Cluster expansion of a lattice gas on the kagome bilayer: how to share the energy among clusters

The infinite kagome bilayer consists of the integer points (x, y, z) with z = 0 or 1, and x and y not both even, with metric R² = x² + xy + y² + z². Each site has an occupation n = 0 or 1, and H = Σ V nᵢnⱼ + Σ W nᵢnⱼnₖ − Σ μ nᵢ, counting each pair once, with couplings labelled by symmetry class. W₁ acts on every image of the equilateral triangle (1,0,0), (0,1,0), (1,1,0) (2/3 per site). W₂ acts on every image of the right triangle (1,0,0), (0,1,0), (1,0,1) (4 per site).

class | R² | example | pairs per site
1 | 1 | (1,0,0) to (0,1,0), Δz = 0 | 2
1′ | 1 | (1,0,0) to (1,0,1), Δz = ±1 | 1/2

Bound the ground-state energy per site, E₀, for (V₁, V₁′, W₁, W₂, μ) = (5, 4, 2, 1, 9), (4, −4, 1, 1, 14) and (3, 2, 1, −1, 7).

With spatial averages θ = ⟨n⟩, P = ⟨nᵢnⱼ⟩ and T = ⟨nᵢnⱼnₖ⟩, the energy per site is E = 2V₁P₁ + (1/2)V₁′P₁′ + (2/3)W₁T₁ + 4W₂T₂ − μθ. If a cluster's energy ε averages to E over its symmetry images, then E₀ ≥ min ε. Equal shares divide each coefficient by the number of such terms in the cluster. Optimized shares, from a linear program, move weight between terms that are congruent under the lattice's symmetries. Consistent marginals also allow differences of congruent products that are not in H, which average to zero too. Every bound is checked exactly on all states. The clusters need not be nested, and a site's letter also stands for its value.

sites | cluster | terms in θ, P₁, P₁′, T₁, T₂ | states up to symmetry
6 | a (1,0,0), b (0,1,0), c (1,1,0), d (1,0,1), e (0,1,1), f (1,1,1) | 6, 6, 3, 2, 12 | 13
10 | a (1,0,0), b (0,1,0), c (1,1,0), d (2,1,0), e (1,2,0), f (1,0,1), g (0,1,1), k (1,1,1), l (2,1,1), m (1,2,1) | 10, 12, 5, 4, 24 | 168
12 | a (1,0,0), b (3,0,0), c (0,1,0), d (1,1,0), e (2,1,0), f (3,1,0), g (1,0,1), k (3,0,1), l (0,1,1), m (1,1,1), o (2,1,1), p (3,1,1) | 12, 14, 6, 4, 28 | 1072

The 6-site cluster can be checked by hand. The table below lists its states up to symmetry, with their sums of the terms in θ, P₁, P₁′, T₁, T₂, and their energies.
For (5, 4, 2, 1, 9), equal shares for (θ, P₁, P₁′, T₁, T₂) are (−3/2, 5/3, 2/3, 2/3, 1/3), which gives ε₁ ≥ −3.
For (4, −4, 1, 1, 14), equal shares are (−7/3, 4/3, −2/3, 1/3, 1/3), which gives ε₂ ≥ −20/3.
For (3, 2, 1, −1, 7), equal shares are (−7/6, 1, 1/3, 1/3, −1/3), which gives ε₃ ≥ −10/3.

abcdef | sums of its terms | 6ε₁ | 3ε₂ | 6ε₃
000000 | 0, 0, 0, 0, 0 | 0 | 0 | 0
000001 | 1, 0, 0, 0, 0 | −9 | −7 | −7
000011 | 2, 1, 0, 0, 0 | −8 | −10 | −8
000111 | 3, 3, 0, 1, 0 | 7 | −8 | −1
001001 | 2, 0, 1, 0, 0 | −14 | −16 | −12
001010 | 2, 0, 0, 0, 0 | −18 | −14 | −14
001011 | 3, 1, 1, 0, 1 | −11 | −18 | −15
001110 | 3, 1, 0, 0, 0 | −17 | −17 | −15
001111 | 4, 3, 1, 1, 2 | 6 | −15 | −10
011011 | 4, 2, 2, 0, 4 | 0 | −20 | −20
011101 | 4, 2, 1, 0, 2 | −8 | −20 | −18
011111 | 5, 4, 2, 1, 6 | 19 | −16 | −17
111111 | 6, 6, 3, 2, 12 | 50 | −10 | −20

For (5, 4, 2, 1, 9), take particles only at (0,1,0), (1,1,1), with periods (2,0,0), (0,2,0) (6-site cell). Its moments (θ, P₁, P₁′, T₁, T₂) are (1/3, 0, 0, 0, 0), so E₀ ≤ −3. The table gives a lowest state of each cluster under equal shares, and its lower bounds. Gaps, in brackets, are relative to the ordering energy (a uniformly random configuration’s energy minus this one’s), −5/6 + 3 = 13/6. Consistent marginals gain nothing over optimized shares on these clusters. An entry “same” repeats the bound to its left.

sites | lowest state | equal | optimized
6 | 001010 | −3 | same
10 | 0100110010 | −18/5 (28%) | −3
12 | 000101111010 | −43/14 (3.3%) | −3

So E₀ = −3. On 10 sites equal shares pick 0100110010, which, averaged over the cluster's symmetries, gives ⟨c⟩ = 0 but ⟨a⟩ = 1/2, although these are congruent.

For (4, −4, 1, 1, 14), take vacancies only at (1,0,0), (1,1,1), with periods (2,0,0), (0,2,0) (6-site cell). Its moments are (2/3, 1/3, 1/3, 0, 1/6), so E₀ ≤ −20/3. Gaps, in brackets, are relative to the ordering energy, −59/12 + 20/3 = 7/4. Consistent marginals gain nothing over optimized shares on these clusters.

sites | lowest state | equal | optimized
6 | 011011 | −20/3 | same
10 | 1101111011 | −44/5 (122%) | −20/3
12 | 011101011101 | −152/21 (33%) | −20/3

So E₀ = −20/3. On 10 sites equal shares pick 1101111011, which gives ⟨ac⟩ = 0 but ⟨ab⟩ = 1.

For (3, 2, 1, −1, 7), take vacancies only where x + y ≡ 0 mod 2 (6-site cell). Its moments are (2/3, 1/3, 2/3, 0, 1/3), so E₀ ≤ −10/3. Gaps, in brackets, are relative to the ordering energy, −13/6 + 10/3 = 7/6. Consistent marginals gain nothing over optimized shares on these clusters.

sites | lowest state | equal | optimized
6 | 011011 | −10/3 | same
10 | 1101111011 | −62/15 (69%) | −10/3
12 | 111011111011 | −74/21 (16%) | −10/3

So E₀ = −10/3.

The linear programs for the two largest clusters took 0.07 s on 10 sites and 0.4 s on 12 sites.